Raising a lower bound for paired electrons, a few operators at a time: 8 electrons in 9 orbitals of 2-azetidinone with its C2–N bond stretched to 1.80 Å

2-azetidinone (C₃H₅NO, SMILES O=C1CCN1, with its heavy atoms numbered from the left), with its C2–N bond stretched from 1.35 to 1.80 Å. Bond lengths in Å: O–C2 1.17. We keep 8 electrons in 9 localized RHF/6-31G orbitals, and freeze the other 30. Filled in the mean field: 1 = σ(C2–N), 2 = π(O–C2), 3 = p(O), 4 = sp(N). Empty: 5 = π*(O–C2), 6 = σ*(C2–N), 7 = outer sp(N), 8 = outer p(O) + sp(N), 9 = outer p(O). Outer orbitals lie beyond the valence shells.

We keep only the states in which every orbital is empty or holds a pair (seniority zero), so that each orbital is a pseudospin. Let b_p remove the pair from orbital p, and n_p = b_p†b_p. Operators on different orbitals commute, b_p b_p = 0 and b_p b_p† = 1 − n_p. Then H = Σ ε_p n_p + Σ_(p<q) [V_pq n_p n_q + K_pq (b_p†b_q + b_q†b_p)], where ε is the energy of a pair, V the repulsion of two pairs and K the exchange integral. It is defined by these rounded values, in millihartree, and any others are zero.
ε1 = −5981, ε2 = −6065, ε3 = −6036, ε4 = −5224, ε5 = −5171, ε6 = −5235, ε7 = −2994, ε8 = −3026, ε9 = −3007
V12 = 1214, V13 = 1123, V14 = 1851, V15 = 1484, V16 = 1855, V17 = 1622, V18 = 1127, V19 = 1025, V23 = 2280, V24 = 825, V25 = 1787, V26 = 1524, V27 = 968, V28 = 1835, V29 = 1957, V34 = 810, V35 = 1907, V36 = 1386, V37 = 969, V38 = 1971, V39 = 2146, V45 = 977, V46 = 1655, V47 = 2003, V48 = 954, V49 = 746, V56 = 1756, V57 = 1054, V58 = 1582, V59 = 1645, V67 = 1505, V68 = 1307, V69 = 1290, V78 = 929, V79 = 881, V89 = 1758
K12 = 6, K13 = 12, K14 = 36, K15 = 16, K16 = 159, K17 = 12, K18 = 6, K19 = 1, K23 = 27, K24 = 2, K25 = 156, K26 = 10, K27 = 4, K28 = 10, K29 = 95, K34 = 2, K35 = 13, K36 = 64, K37 = 16, K38 = 110, K39 = 14, K45 = 14, K46 = 27, K47 = 121, K48 = 18, K49 = 1, K56 = 24, K57 = 10, K58 = 7, K59 = 70, K67 = 16, K68 = 29, K69 = 4, K78 = 77, K79 = 9, K89 = 22

E₀ is the lowest energy of this H for 4 pairs. Leaving out states can only raise the energy, so a lower bound for this H is not one for the whole active space. ⟨H⟩ is linear in the moments, the expectation values of normal-ordered products. As H is real, we can take the state to be real, so that a product and its adjoint have the same moment. Minimizing ⟨H⟩ over all values of the moments that meet a chosen set of necessary conditions is a semidefinite program, and gives a lower bound (the moment or sum-of-squares hierarchy, or bootstrap).

The conditions that we impose are:
- Products of occupations have the moments of some probability distribution over determinants with 4 pairs. Any other moment has the box bounds ±0.5.
- The square O†O has ⟨O†O⟩ ≥ 0 for every real combination O of the operators in a chosen basis, so that their moment matrix ⟨A†B⟩ is positive semidefinite. The basis can hold products of b, b† and n on up to two orbitals. The matrix has a block for each change in the number of pairs: b (with nb), b† (with nb†), b†b (with 1, n and nn), bb and b†b†. A moment enters the program when it first appears in H or in a condition, so a larger basis can bring new unknowns. So we test a candidate on the known part of its matrix, leaving out the operators whose products with it are new moments.

This H is small enough to diagonalize, so we do that first. To make a trial state, we take the main kets of the exact lowest state, and optimize and round their amplitudes. This trial state, which we don't normalize, gives an upper bound. Its kets list the orbitals that hold a pair.
ψ = 100|1 2 3 4⟩ − 16|1 3 4 5⟩ − 14|2 3 4 6⟩ − 5|1 2 3 7⟩ − 4|1 2 4 6⟩ − 4|1 2 4 8⟩ − 3|1 3 4 9⟩ − 2|1 2 3 6⟩ + 2|3 4 5 6⟩ + |1 3 5 7⟩ + |2 3 6 7⟩
Its energy is U ≈ −15265.518, and its correlation energy, counted from its first ket, is 63. The orbitals hold 1.96, 1.95, 1.99, 1.99, 0.05, 0.04, 0.01, 0.00 and 0.00 electrons, each rounded separately. By the gap we mean U minus the lower bound, and by a gain or loss a rise or fall of the lower bound. We also use E₀ to judge our progress and decide when to stop.

We start with these operators in the basis:
Block b†: b1†, b2†, b3†, b4†, b5†, b6†, b7†, b8†, b9†
The bound is then −15487.4.

At each step we look for single operators or small groups that would rule out the current minimizer, and shortlist them, mainly by cheap estimates that use ψ. We try each candidate by solving again, and keep the one that raises the bound most per operator. Those that we show or work through are picked afterwards: the winner, and a sample that favours large gains and violations. Choices are made before rounding, and ties or very near ties are broken arbitrarily. Gains, losses and computed bounds follow from the rounded gaps, so a very small gain or loss shows as zero. Moments, matrix entries, weights and other diagnostics are each rounded from unrounded values, so they can disagree in the last digits, or show as zero when small. Numbers are computed in floating point unless they are called proved. Proved bounds are rounded outwards, and the windows between them come from the printed numbers, as do percentages. By the minimizer we mean the optimal moments, taken near their analytic centre if they aren't unique.

In tables, O combines the new operators, and perhaps some already in the basis, so that its square has a negative average at the minimizer.

Steps 1 and 2, showing only what we keep:
step | gap | add | O | ⟨O†O⟩ | in ψ | gain
1 | 221.9 | n8b7† | n8b7† + 0.4 b8† | −0.24 | 0.16 | 61.7
2 | 160.2 | n9b5† | n9b5† + 0.4 b9† | −0.24 | 0.16 | 49.0

The dual solution is a certificate: it writes ⟨H⟩ as the bound plus nonnegative terms, such as weighted squares. A term's slack is its value in ψ, so the slacks add up to the gap and show where the bound, or ψ, falls short. In a tight certificate, an operator's square can therefore have a large weight only if the operator nearly annihilates ψ. A certificate's split into squares isn't unique, so squares that we quote in different places can come from different splits.

Step 3. The gap is 111.2. We try 30 candidates, and show 12.
Terms with most slack, taking at most one from each block: the square of b3† + 0.67 b4† + 0.55 n8b7† + 0.4 b2† + … with weight 109 has 36; 37(0.5 + ⟨b8†b9⟩) has 18; 30(0.5 + ⟨b6†b8⟩) has 15.
(a) The minimizer has ⟨b8†b9⟩ = −0.5 (0.00 in ψ; coefficient 44 in ⟨H⟩, counting every term with this moment), ⟨n9⟩ = 0.00 and ⟨n8n9⟩ = 0. For O = n9b8† + 0.4 b9†,
⟨O†O⟩ = [⟨n9⟩ − ⟨n8n9⟩] + 0.16[1 − ⟨n9⟩] + 0.8⟨b8†b9⟩ = 0.00 + 0.16 − 0.40 = −0.24, against 0.16 in ψ.
Adding n9b8† would bring in 6 new moments, and constrain ⟨b8†b9⟩, whose box-bound term has slack 18. It gains 17.4.
(b) The minimizer has ⟨n8⟩ = 0.00. For O = n8 + b8†b9,
⟨O†O⟩ = ⟨n8⟩ + [⟨n9⟩ − ⟨n8n9⟩] + 2⟨b8†b9⟩ = 0.00 + 0.00 − 1.00 = −1.00, against less than 0.01 in ψ.
Adding n8 and b8†b9 would constrain ⟨b8†b9⟩, whose box-bound term has slack 18. They gain 18.6.
Gains from other candidates: b9†b8 and n9 → 18.6; b5, b6 and b7 → 26.7; b8 and b9 → 18.6; n5b7† → 1.1; n5b9† → 1.7; n7b6† → 6.1; n8b6† → 15.0; n9b6† → 3.4; n9b7† → 6.0; n8b9† → 16.7.
We keep n9b8†. The new certificate has n9b8† in the square of n9b8† + 0.05 b9† + 0.03 b7† − 0.03 n8b7† + …, with weight 354, and its cross terms with n9b8† supply 37 of the coefficient 44 of ⟨b8†b9⟩ in ⟨H⟩.

Step 4. The gap is 93.8. We try 31 candidates, and show 10.
(a) The minimizer has ⟨b7†b9⟩ = −0.5 (0.00 in ψ; coefficient 18 in ⟨H⟩), ⟨n7⟩ = 0, ⟨n9⟩ = 0.00 and ⟨n7n9⟩ = 0. For O = n7b9† + n9b7†,
⟨O†O⟩ = [⟨n7⟩ − ⟨n7n9⟩] + [⟨n9⟩ − ⟨n7n9⟩] + 2⟨b7†b9⟩ = 0.00 + 0.00 − 1.00 = −1.00, against less than 0.01 in ψ.
Adding n7b9† and n9b7† would bring in 12 new moments. They gain 6.3, and separately they gain 6.2 and 6.2.
(b) The minimizer has ⟨b5†b7⟩ = −0.32 (0.00 in ψ; coefficient 20 in ⟨H⟩) and ⟨n5n7⟩ = 0. For O = n7b5† + 0.3 b7†,
⟨O†O⟩ = [⟨n7⟩ − ⟨n5n7⟩] + 0.09[1 − ⟨n7⟩] + 0.6⟨b5†b7⟩ = 0.000 + 0.090 − 0.192 = −0.102, against 0.092 in ψ.
Adding n7b5† would bring in 8 new moments. It gains 1.6.
(c) The minimizer has ⟨b6†b8⟩ = −0.5 (0.00 in ψ; coefficient 58 in ⟨H⟩), ⟨n8⟩ = 0.00 and ⟨n6n8⟩ = 0.00. For O = n8b6† + 0.4 b8†,
⟨O†O⟩ = [⟨n8⟩ − ⟨n6n8⟩] + 0.16[1 − ⟨n8⟩] + 0.8⟨b6†b8⟩ = 0.00 + 0.16 − 0.40 = −0.24, against 0.16 in ψ.
Adding n8b6† would bring in 7 new moments. It gains 15.1.
Gains from other candidates: the constant, b8†b6 and n8 → 15.7; b9†b6 and b9†b8 → 15.9; b5, b6 and b7 → 25.7; b6 and b8 → 15.7; n5b7† → 0.9; n7b6† → 5.3; n9b6† → 1.9.
We keep n8b6†.

Step 5. The gap is 78.7. We try 30 candidates, and show 10.
(a) The minimizer has ⟨b6†b7⟩ = −0.5 (0.00 in ψ; coefficient 32 in ⟨H⟩) and ⟨b5†b6⟩ = −0.5 (0.00 in ψ; coefficient 48 in ⟨H⟩). For A = b8†b6, B = b8†b5 and C = b8†b7,
⟨A†A⟩ = ⟨n6⟩ − ⟨n6n8⟩ = 0.02
⟨A†B⟩ = ⟨b5†b6⟩ − ⟨n8b5†b6⟩ = −0.52, ⟨B†B⟩ = ⟨n5⟩ − ⟨n5n8⟩ = 0.04
⟨A†C⟩ = ⟨b6†b7⟩ − ⟨n8b6†b7⟩ = −0.50, ⟨B†C⟩ = ⟨b5†b7⟩ − ⟨n8b5†b7⟩ = −0.35, ⟨C†C⟩ = ⟨n7⟩ − ⟨n7n8⟩ = 0
So O = A + 0.9B + 0.9C has ⟨O†O⟩ = −2.4, against 0.04 in ψ.
Adding b8†b5, b8†b6 and b8†b7 gains 30.2.
(b) The minimizer has ⟨b5†b6⟩ = −0.5 (0.00 in ψ; coefficient 48 in ⟨H⟩), ⟨n5⟩ = 0.04 and ⟨n6⟩ = 0.02. For O = b5 + b6,
⟨O†O⟩ = ⟨n5⟩ + ⟨n6⟩ + 2⟨b5†b6⟩ = 0.04 + 0.02 − 1.00 = −0.94, against 0.046 in ψ.
Adding b5 and b6 gains 13.7.
(c) The minimizer has ⟨n5n6⟩ = 0.01. For O = n6b5† + 0.4 b6†,
⟨O†O⟩ = [⟨n6⟩ − ⟨n5n6⟩] + 0.16[1 − ⟨n6⟩] + 0.8⟨b5†b6⟩ = 0.01 + 0.16 − 0.40 = −0.23, against 0.18 in ψ.
Adding n6b5† would bring in 9 new moments. It gains 11.1.
Gains from other candidates: n5 and b5†b6 → 14.1; b6†b5 and n6 → 13.9; b8†b5 and b8†b6 → 14.2; b5, b6 and b7 → 29.6; n5b8† → 1.4; n7b6† → 7.5; n9b7† → 5.9.
We keep n6b5†. The new certificate has n6b5† in the square of n6b5† − 0.2 n8b6† − 0.19 n9b5† + 0.16 b6†, with weight 96, and its cross terms with n6b5† supply 30 of the coefficient 48 of ⟨b5†b6⟩ in ⟨H⟩.

If a square averages to −v at the minimizer, forcing it up to zero should raise the bound by about kv²/2, where k is its stiffness. A new operator often gains more than that, since it allows other squares too. One extra solve gives the stiffness of every square: 1/k = gᵀ(∇²Φ)⁻¹g, where g is the gradient of that average with respect to the independent moments, and Φ = −μ Σ log det is the interior-point solver's barrier, summed over the blocks and scalar inequalities, at the central path's point with μ = gap/200. These estimates can be a poor guide, so we leave them out at steps where box bounds account for much of the gap.

Step 6. The gap is 67.6. We try 31 candidates, and show 9.
Terms with most slack: the square of b3† + 0.79 n9b8† + 0.74 b4† + 0.61 n8b7† + … with weight 143 has 30; 13(0.5 + ⟨b6†b7⟩) has 6.
(a) The minimizer has ⟨b5†b7⟩ = −0.5 (0.00 in ψ; coefficient 20 in ⟨H⟩), ⟨b6†b7⟩ = −0.5 (0.00 in ψ; coefficient 32 in ⟨H⟩), ⟨n5⟩ = 0.04, ⟨n6⟩ = 0.02, ⟨n7⟩ = 0, ⟨n5n6⟩ = 0, ⟨n6n7⟩ = 0, ⟨b5†b6⟩ = −0.16 and ⟨n6b5†b7⟩ = 0.08. For O = b6†b7 + 0.8 b6†b5 + 0.7 n6,
⟨O†O⟩ = [⟨n7⟩ − ⟨n6n7⟩] + 0.64[⟨n5⟩ − ⟨n5n6⟩] + 0.49⟨n6⟩ + 1.6[⟨b5†b7⟩ − ⟨n6b5†b7⟩] + 1.4⟨b6†b7⟩ + 1.12⟨b5†b6⟩ = 0.00 + 0.03 + 0.01 − 0.93 − 0.70 − 0.18 = −1.77, against 0.03 in ψ.
Adding b6†b5, n6 and b6†b7 would give the enlarged matrix the lowest eigenvalue −0.83, whose eigenvector's square has stiffness 200, which suggests a gain of 69, except that a gain can't exceed the gap. They gain 17.6.
(b) For O = b6 + b7,
⟨O†O⟩ = ⟨n6⟩ + ⟨n7⟩ + 2⟨b6†b7⟩ = 0.02 + 0.00 − 1.00 = −0.98, against 0.03 in ψ.
Adding b6 and b7 would give eigenvalue −0.49 and stiffness 620, so we expect 74, except that a gain can't exceed the gap. They gain 8.1.
(c) For O = n7b6† + 0.4 b7†,
⟨O†O⟩ = [⟨n7⟩ − ⟨n6n7⟩] + 0.16[1 − ⟨n7⟩] + 0.8⟨b6†b7⟩ = 0.00 + 0.16 − 0.40 = −0.24, against 0.16 in ψ.
Adding n7b6† would bring in 9 new moments, and give eigenvalue −0.24 and stiffness 760, so we expect 22. It gains 8.8.
Gains from other candidates: n6 and b6†b7 → 8.1; n5b8† → 1.9; n7b8† → 3.8; n7b9† → 5.6; n7b9† and n9b7† → 5.8; n9b7† → 5.4.
We keep n7b6†.

Step 7. The gap is 58.8. We try 30 candidates, and show 9.
(a) The minimizer has ⟨b7†b9⟩ = −0.5 (0.00 in ψ; coefficient 18 in ⟨H⟩), ⟨n7⟩ = 0.00, ⟨n9⟩ = 0.00, ⟨n7n8⟩ = 0, ⟨n8n9⟩ = 0 and ⟨n8b7†b9⟩ = 0.00. For O = b8†b7 + b8†b9,
⟨O†O⟩ = [⟨n7⟩ − ⟨n7n8⟩] + [⟨n9⟩ − ⟨n8n9⟩] + 2[⟨b7†b9⟩ − ⟨n8b7†b9⟩] = 0.00 + 0.00 − 1.00 = −1.00, against less than 0.01 in ψ.
Adding b8†b7 and b8†b9 gains 7.5.
(b) The minimizer has ⟨n7n9⟩ = 0. For O = n9b7† + 0.4 b9†,
⟨O†O⟩ = [⟨n9⟩ − ⟨n7n9⟩] + 0.16[1 − ⟨n9⟩] + 0.8⟨b7†b9⟩ = 0.00 + 0.16 − 0.40 = −0.24, against 0.16 in ψ.
Adding n9b7† would bring in 7 new moments. It gains 7.4.
(c) The minimizer has ⟨b5†b7⟩ = −0.5 (0.00 in ψ; coefficient 20 in ⟨H⟩) and ⟨n5n7⟩ = 0.00. For O = n7b5† + 0.4 b7†,
⟨O†O⟩ = [⟨n7⟩ − ⟨n5n7⟩] + 0.16[1 − ⟨n7⟩] + 0.8⟨b5†b7⟩ = 0.00 + 0.16 − 0.40 = −0.24, against 0.16 in ψ.
Adding n7b5† would bring in 8 new moments. It gains 8.0.
Gains from other candidates: n7 and b7†b9 → 7.6; b9†b7 and n9 → 7.6; b5, b7 and b9 → 17.3; b7 and b9 → 7.6; n7b2† → 7.3; n7b9† and n9b7† → 7.6.
We keep n7b5†.

Step 8. The gap is 50.8. We try 30 candidates, and show 9.
The off-diagonal moments that lower the minimizer's energy most, relative to ψ, are ⟨b3†b8⟩ = −0.11 (−0.04 in ψ; coefficient 220 in ⟨H⟩), ⟨b4†b7⟩ = −0.10 (−0.05 in ψ; coefficient 242 in ⟨H⟩) and ⟨b2†b9⟩ = −0.09 (−0.03 in ψ; coefficient 190 in ⟨H⟩).
add | lowest eigenvector of the enlarged matrix | eigenvalue −v | eigenvector's square in ψ | k | kv²/2 | gain
n7, b7†b9 | 0.7 n7 + 0.7 b7†b9 | −0.50 | 0.002 | 790 | 99 | 7.9
b8†b7, b8†b9 | 0.7 b8†b7 + 0.7 b8†b9 | −0.50 | 0.002 | 570 | 71 | 7.9
b7, b9 | 0.7 b7 + 0.7 b9 | −0.50 | 0.002 | 790 | 99 | 7.9
n7b4† | 0.8 n7b4† + 0.5 b4† + 0.1 b7† − 0.04 n8b7† + … | −0.015 | 0.0042 | 36000 | 4.1 | 4.3
n9b6† | 0.9 n9b6† + 0.4 b9† + 0.2 b6† + 0.05 n9b8† + … | −0.24 | 0.22 | 19 | 0.5 | 1.4
n7b8† | 0.7 n7b8† + 0.7 n8b7† + 0.2 n7b6† + 0.2 n8b6† + … | −0.038 | 0.0047 | 3500 | 2.5 | 2.7
n7b9† | 0.9 n7b9† + 0.4 b7† + 0.2 b9† + 0.09 b6† + … | −0.25 | 0.25 | 800 | 25 | 7.8
n7b9†, n9b7† | 0.7 n7b9† + 0.7 n9b7† + 0.3 b7† + 0.3 b9† + … | −0.71 | 0.15 | 270 | 68 | 8.0
n9b7† | 0.9 n9b7† + 0.4 b9† + 0.2 b7† − 0.07 n7b5† + … | −0.24 | 0.21 | 940 | 27 | 7.9
We keep n9b7†. The new certificate has n9b7† in the square of n7b5† − 0.98 n9b5† − 0.91 n9b8† − 0.47 n9b7† − 0.1 b9† + …, with weight 182, and its cross terms with n9b7† supply 17 of the coefficient 18 of ⟨b7†b9⟩ in ⟨H⟩.

Step 9. The gap is 42.9. We try 32 candidates, and show 8.
Terms with most slack: the square of n8b7† + 0.98 b3† + 0.52 b2† + 0.39 b4† + … with weight 386 has 15.
add | eigenvector | −v | in ψ | k | kv²/2 | gain
n5, b5†b6 | 0.7 b5†b6 + 0.7 n5 | −0.13 | 0.023 | 1000 | 8.5 | 4.3
b9†b5, b9†b6 | 0.7 b9†b6 + 0.7 b9†b5 | −0.14 | 0.023 | 1200 | 12 | 4.3
b5, b6 | 0.7 b6 + 0.7 b5 | −0.13 | 0.023 | 990 | 8.4 | 3.7
n5b6† | 0.7 n6b5† + 0.7 n5b6† + 0.1 b5† + 0.1 b6† + … | −0.15 | 0.047 | 700 | 7.9 | 5.2
n5b8† | 0.9 n5b8† + 0.4 b5† + 0.2 b8† − 0.07 n6b5† + … | −0.20 | 0.24 | 48 | 1.0 | 1.7
n6b9† | 0.9 n6b9† + 0.4 b6† − 0.2 n9b5† + 0.1 b9† + … | −0.23 | 0.23 | 22 | 0.6 | 1.4
n6b9†, n9b6† | 0.7 n9b6† + 0.6 n6b9† + 0.3 b6† + 0.3 b9† + … | −0.69 | 0.16 | 5.9 | 1.4 | 1.5
n9b6† | 0.9 n9b6† + 0.4 b9† + 0.2 b6† + 0.06 n9b8† + … | −0.24 | 0.22 | 21 | 0.6 | 1.5
We keep n5b6†.

Step 10. The gap is 37.7. We try 31 candidates, and show 12.
(a) The minimizer has ⟨b5†b8⟩ = −0.5 (0.00 in ψ; coefficient 14 in ⟨H⟩), ⟨n5⟩ = 0.05 and ⟨n8⟩ = 0.00. For O = b5 + b8,
⟨O†O⟩ = ⟨n5⟩ + ⟨n8⟩ + 2⟨b5†b8⟩ = 0.05 + 0.00 − 1.00 = −0.95, against 0.03 in ψ.
Adding b5 and b8 would give eigenvalue −0.48 and stiffness 47, so we expect 5.4. They gain 2.9.
(b) The minimizer has ⟨b7†b8⟩ = −0.035 (0.00 in ψ; coefficient 154 in ⟨H⟩), ⟨n3⟩ = 0.98, ⟨n7⟩ = 0.00, ⟨n8⟩ = 0.002, ⟨b3†b7⟩ = −0.01 and ⟨b3†b8⟩ = −0.11. For O = b8 + 0.9 b7 + 0.1 b3,
⟨O†O⟩ = ⟨n8⟩ + 0.81⟨n7⟩ + 0.01⟨n3⟩ + 1.8⟨b7†b8⟩ + 0.2⟨b3†b8⟩ + 0.18⟨b3†b7⟩ = 0.002 + 0.000 + 0.010 − 0.063 − 0.022 − 0.002 = −0.075, against 0.0060 in ψ.
Adding b3, b7 and b8 would give eigenvalue −0.042 and stiffness 5900, so we expect 5.2. They gain 8.9.
(c) The minimizer has ⟨b6†b9⟩ = −0.5 (0.00 in ψ; coefficient 8 in ⟨H⟩), ⟨n6⟩ = 0.03, ⟨n9⟩ = 0.00 and ⟨n6n9⟩ = 0.00. For O = n6b9† + n9b6†,
⟨O†O⟩ = [⟨n6⟩ − ⟨n6n9⟩] + [⟨n9⟩ − ⟨n6n9⟩] + 2⟨b6†b9⟩ = 0.03 + 0.00 − 1.00 = −0.97, against 0.02 in ψ.
Adding n6b9† and n9b6† would bring in 12 new moments, and give eigenvalue −0.69 and stiffness 5.9, so we expect 1.4. They gain 1.3, and separately they gain 0.7 and 1.2.
Gains from other candidates: the constant, b8†b5 and n8 → 2.9; b9†b5 and b9†b8 → 2.9; n8b3† → 3.2; n5b8† → 1.6; n8b5† → 3.3; n6b9† → 0.7; n9b6† → 1.2; n7b8† → 2.6; n8b9† → 1.0.
We keep n8b5†.

Step 11. The gap is 34.4. We try 31 candidates, and show 8.
Off the diagonal, the energy is lowered most by ⟨b3†b8⟩ = −0.12 (−0.04 in ψ; coefficient 220 in ⟨H⟩), ⟨b2†b9⟩ = −0.09 (−0.03 in ψ; coefficient 190 in ⟨H⟩) and ⟨b4†b7⟩ = −0.09 (−0.05 in ψ; coefficient 242 in ⟨H⟩).
add | eigenvector | −v | in ψ | k | kv²/2 | gain
b9†b3, b9†b7, b9†b8 | 0.7 b9†b8 + 0.7 b9†b7 + 0.09 b9†b3 | −0.057 | 0.0050 | 6300 | 10 | 10.3
b9†b7, b9†b8 | 0.7 b9†b7 + 0.7 b9†b8 | −0.048 | 0.0021 | 6500 | 7.5 | 3.9
b7, b8 | 0.7 b7 + 0.7 b8 | −0.048 | 0.0021 | 6400 | 7.4 | 3.9
n8b3† | 0.8 n8b3† + 0.5 b3† + 0.2 b8† + 0.03 b6† + … | −0.021 | 0.011 | 13000 | 2.9 | 3.0
n6b9† | 0.9 n6b9† + 0.4 b6† + 0.2 b9† + 0.1 n6b5† + … | −0.23 | 0.23 | 22 | 0.6 | 0.8
n6b9†, n9b6† | 0.7 n9b6† + 0.6 n6b9† + 0.3 b6† + 0.3 b9† + … | −0.69 | 0.16 | 6.2 | 1.5 | 1.5
n9b6† | 0.9 n9b6† + 0.4 b9† + 0.2 b6† + 0.05 n6b5† + … | −0.24 | 0.22 | 22 | 0.6 | 1.4
n7b8† | 0.7 n7b8† + 0.6 n8b7† + 0.2 n7b6† + 0.2 n8b6† + … | −0.055 | 0.0054 | 2600 | 3.9 | 3.9
We keep n7b8†. The new certificate has n7b8† in the square of n7b5† − n8b5† − 0.76 n8b7† − 0.44 n7b8† + …, with weight 220, and its cross terms with n7b8† supply 144 of the coefficient 154 of ⟨b7†b8⟩ in ⟨H⟩.

Steps 12 to 27, showing only what we keep:
step | gap | add | O | ⟨O†O⟩ | in ψ | gain
12 | 30.5 | n8b3† | n8b3† + 0.1 b8† | −0.013 | 0.0039 | 6.2
13 | 24.34 | n7b4† | n7b4† + 0.1 b7† | −0.0083 | 0.0025 | 2.97
14 | 21.37 | n6b8† | n8b6† + 0.9 n6b8† | −0.075 | 0.021 | 1.96
15 | 19.41 | b2, b5, b9 | b9 + 0.8 b5 + 0.2 b2 | −0.071 | 0.0020 | 6.93
16 | 12.48 | b6 | b6 + b9 | −1.0 | 0.02 | 2.40
17 | 10.08 | b7 | b7 + 0.9 b6 | −0.084 | 0.021 | 2.23
18 | 7.85 | b8 | b8 + b9 | −0.078 | 0.0024 | 1.88
19 | 5.97 | b3 | b8 + 0.5 b6 + 0.1 b3 | −0.0047 | 0.0069 | 0.87
20 | 5.10 | b1 | b6 + 0.6 b7 + 0.14 b1 + 0.1 b3 | −0.011 | 0.0066 | 0.92
21 | 4.18 | n5b6 | b9 + 0.7 n5b6 | −0.025 | 0.0010 | 0.71
22 | 3.47 | b4 | b7 + 0.7 b5 + 0.1 b2 + 0.06 b4 | −0.0027 | 0.00029 | 0.65
23 | 2.821 | n5b3† | b3† − 0.7 n5b3† − 0.7 n8b3† + 0.05 b6† | −0.0016 | 0.00030 | 0.228
24 | 2.593 | n2b9 | b9 − 0.6 n2b9 + 0.04 b2 | −0.0011 | 0.00013 | 0.275
25 | 2.318 | n7b3† | b3† − 0.6 n7b3† + 0.04 b6† + 0.04 b8† | −0.0023 | 0.00013 | 0.400
26 | 1.918 | n6b8 | b9 − n6b8 | −0.068 | 0.0009 | 0.156
27 | 1.762 | n2b9† | b2† + 0.8 n9b5† + 0.23 n2b9† − 0.2 b9† + 0.16 b5† | −0.00059 | 0.00015 | 0.099

With 29 operators added, the bound is −15267.181 and the gap is 1.663. We stop here to keep the program small.

The sum-of-squares certificate for the conditions that we chose, rounded to rational numbers and verified in exact arithmetic, proves E₀ ≥ −15267.181. These are some of its main squares:
weight | operator | slack
1645 | b8 − 0.07 n6b8 + 0.05 b7 + 0.04 b3 + … | 0.19
1640 | b7 + 0.05 b4 + … | 0.12
1412 | b3† − 0.57 n8b3† − 0.21 n5b3† − 0.16 n7b3† + … | 0.18
956 | b2† + 0.16 b5† + 0.06 n2b9† − 0.03 b9† + … | 0.15
913 | b1† + 0.14 b6† + … | 0.21
232 | b6 + 0.47 n6b8 + 0.14 b1 + 0.09 b5 + … | 0.07
To see why b8 and b3 go together, note that b8|1 2 4 8⟩ = b3|1 2 3 4⟩. These kets have amplitudes −4 and 100 in ψ, so they cancel in b8 + 0.04 b3. Its square averages to 0.000075 in ψ, against 0.0015 for b8 alone.
Note that b7|1 2 3 7⟩ = b4|1 2 3 4⟩. These kets have amplitudes −5 and 100 in ψ, so they cancel in b7 + 0.05 b4. Its square averages to 0.000023 in ψ, against 0.0026 for b7 alone.
Note that b2†|1 3 4 5⟩ = b5†|1 2 3 4⟩. These kets have amplitudes −16 and 100 in ψ, so they cancel in b2† + 0.16 b5†. Its square averages to 0.0010 in ψ, against 0.026 for b2† alone.

With the trial state, we have proved −15267.181 ≤ E₀ ≤ −15265.517, a window of 1.664, or 2.6% of ψ's correlation energy. Our earlier diagonalization gave E₀ ≈ −15266.582, so the lower bound is off by 0.599 and the upper by 1.065.